Entropy of the two-species Widom–Rowlinson gas on a two-dimensional net with coordination 3 and 4

The infinite net has sites A, B, C and D in each cell (x,y). The bonds are A–B, A–B(−1,0), A–C, A–C(0,−1), B–D, B–D(0,−1), C–D and their translates, where a bare letter means cell 0. Each site is empty (0, with n = 0) or holds a particle a or b (n = 1). cᵢⱼ is 1 for two particles of different species and otherwise 0. The Boltzmann weight has a factor (1 − cᵢⱼ) for each bond. Z sums these weights on a box of N sites with free boundaries. Bound p = lim (ln Z)/N, the entropy per site.

Bounds are rounded outwards (lower ones down, upper ones up). Gaps and percentages come from the printed numbers.

Give the states 0, a, b independent probabilities (1/2, 1/2, 0) on every site, which breaks no exclusion. No state has an entropy above p, so p ≥ 0.6931.

Order the sites by y, then x, then letter, and write the weight as a product of one factor W per site, which depends on that site and on a few earlier ones, its shield. Summing over the last site turns its W into a number R(shield), and so on backwards, so each site multiplies Z by between min R and max R. Moving a positive factor from some sites in one W to their translates in another leaves p unchanged, and can make R more even. Each site is numbered 0, and its shield 1, 2, … is the first k of its list, but always includes those before the semicolon, with which it interacts.
A: B(−1,0), C(0,−1); D(0,−1), C(1,−1), D(−1,0), D(1,−1), C(−1,0), C(2,−1)
B: A, D(0,−1); C(1,−1), D(1,−1), C(2,−1), D(−1,0), D(2,−1), C(−1,0)
C: A; B, D(−1,0), C(−1,0), D(−2,0), C(1,−1), D(1,−1), C(−2,0)
D: C, B; D(−1,0), C(1,−1), C(−1,0), D(1,−1), D(−2,0), C(2,−1)
Shield states are listed up to permuting the species. States that break an exclusion within the shield cannot occur, and are left out.

With nothing moved, only the sites that interact with site 0 matter.
A: W = (1 − c₀₁)(1 − c₀₂), so R(00) = 3, R(0a) = R(a0) = R(aa) = 2, R(ab) = 1.
B: W = (1 − c₀₁)(1 − c₀₂), so R(00) = 3, R(0a) = R(a0) = R(aa) = 2, R(ab) = 1.
C: W = (1 − c₀₁), so R(0) = 3, R(a) = 2.
D: W = (1 − c₀₁)(1 − c₀₂), so R(00) = 3, R(0a) = R(a0) = R(aa) = 2, R(ab) = 1.
Hence 1 × 1 × 2 × 1 ≤ e^(4p) ≤ 3 × 3 × 3 × 3, and 0.173 ≤ p ≤ 1.099.

At k = 1, move factors from 1 of A to 0 of B; 2 of B to 0 of D; 1 of C to 0 of A and 2 of D to 0 of B.
A: W = (1 − c₀₁)(1 − c₀₂) · (3/2)^(−n₀ + n₁), so R(00) = 1 + 2×2/3 = 7/3, R(0a) = 1 + 2/3 = 5/3, R(a0) = R(aa) = 3/2 + 1 = 5/2, R(ab) = 3/2.
B: W = (1 − c₀₁)(1 − c₀₂) · (2/3)^n₀ · (4/3)^n₂ · (3/5)^n₀, so R(00) = 1 + 2×2/5 = 9/5, R(0a) = R(aa) = 4/3 + 8/15 = 28/15, R(a0) = 1 + 2/5 = 7/5, R(ab) = 4/3.
C: W = (1 − c₀₁) · (3/2)^n₁, and R = 3 always.
D: W = (1 − c₀₁)(1 − c₀₂) · (3/4)^n₀ · (5/3)^n₂, so R(00) = 1 + 2×3/4 = 5/2, R(0a) = R(aa) = 5/3 + 5/4 = 35/12, R(a0) = 1 + 3/4 = 7/4, R(ab) = 5/3.
Hence 3/2 × 4/3 × 3 × 5/3 ≤ e^(4p) ≤ 5/2 × 28/15 × 3 × 35/12, and 0.575 ≤ p ≤ 0.928.

At k = 2, move factors from 1 of A to 0 of B; 1 of B to 0 of A; 1 of C to 0 of A; 2 of C to 0 of B; 2 of D to 0 of B; 1 of D to 0 of C and 1,2 of D to 0,2 of C.
A: W = (1 − c₀₁)(1 − c₀₂) · (3/2)^(−n₀ + n₁) · (3/4)^n₀, so R(00) = 1 + 2×1/2 = 2, R(0a) = R(ab) = 1 + 1/2 = 3/2, R(a0) = R(aa) = 3/2 + 3/4 = 9/4.
B: W = (1 − c₀₁)(1 − c₀₂) · (2/3)^(2n₀ − n₁) · (7/6)^n₀, so R(00) = 1 + 2×14/27 = 55/27, R(0a) = 1 + 14/27 = 41/27, R(a0) = R(aa) = 3/2 + 7/9 = 41/18, R(ab) = 3/2.
C: With the exclusion already obeyed on 1–2, W = (1 − c₀₁) · (4/3)^n₁ · (6/7)^n₂ · (2/3)^(n₀ − n₀n₂) · (1/2)^c₀₂, so R(00) = 1 + 2×2/3 = 7/3, R(0a) = 2×6/7 + 3/7 = 15/7, R(a0) = 4/3 + 8/9 = 20/9, R(aa) = 2×8/7 = 16/7.
D: W = (1 − c₀₁)(1 − c₀₂) · (3/2)^(n₁ − n₁n₂ + n₂) · 2^c₁₂, and R = 3 always.
Hence 3/2 × 3/2 × 15/7 × 3 ≤ e^(4p) ≤ 9/4 × 41/18 × 7/3 × 3, and 0.667 ≤ p ≤ 0.896.

Next, arbitrary moved factors are optimized for each side separately, the lower one by a local search. The upper bound is then the Markov entropy decomposition, which replaces the entropy per site by that of a site given its shield. Gaps are relative to Δ ≈ 0.792, the midpoint of the best bounds.
k | shield states | p ≥ | p ≤ | gap/Δ | time
1 | 17 | 0.738 | 0.882 | 18% | 0.2 s
2 | 19 | 0.754 | 0.850 | 12% | 0.3 s
3 | 50 | 0.773 | 0.806 | 4.2% | 0.3 s
4 | 130 | 0.784 | 0.799 | 1.9% | 0.5 s
5 | 338 | 0.7867 | 0.7963 | 1.2% | 0.8 s
6 | 898 | 0.7892 | 0.7941 | 0.62% | 3 s
7 | 2,256 | 0.7902 | 0.7932 | 0.38% | 28 s
8 | 5,980 | 0.7909 | 0.7926 | 0.21% | 33 s

The Bethe approximation, 0.7846, lies 0.80% of Δ below the best lower bound. At k = 5, the upper bound is 1.099 with nothing moved, 0.8814 with one-site factors, 0.8011 with pairs, 0.7965 with triples and 0.7963 with four-site factors, as with all factors.

The local distribution that attains the k = 8 upper bound has, uncertified, ⟨nᵢ⟩ = 0.443, against 0.500 in the product state. With an added weight w^(nᵢ) for each site, the bounds on p are these.
w | product state ≥ | k = 5 ≥ | k = 5 ≤
4/5 | 0.587 | 0.6945 | 0.7003
7/8 | 0.628 | 0.7307 | 0.7378
10/11 | 0.646 | 0.7465 | 0.7542
1 | 0.693 | 0.7867 | 0.7963
11/10 | 0.741 | 0.828 | 0.841
8/7 | 0.761 | 0.845 | 0.859
5/4 | 0.810 | 0.886 | 0.902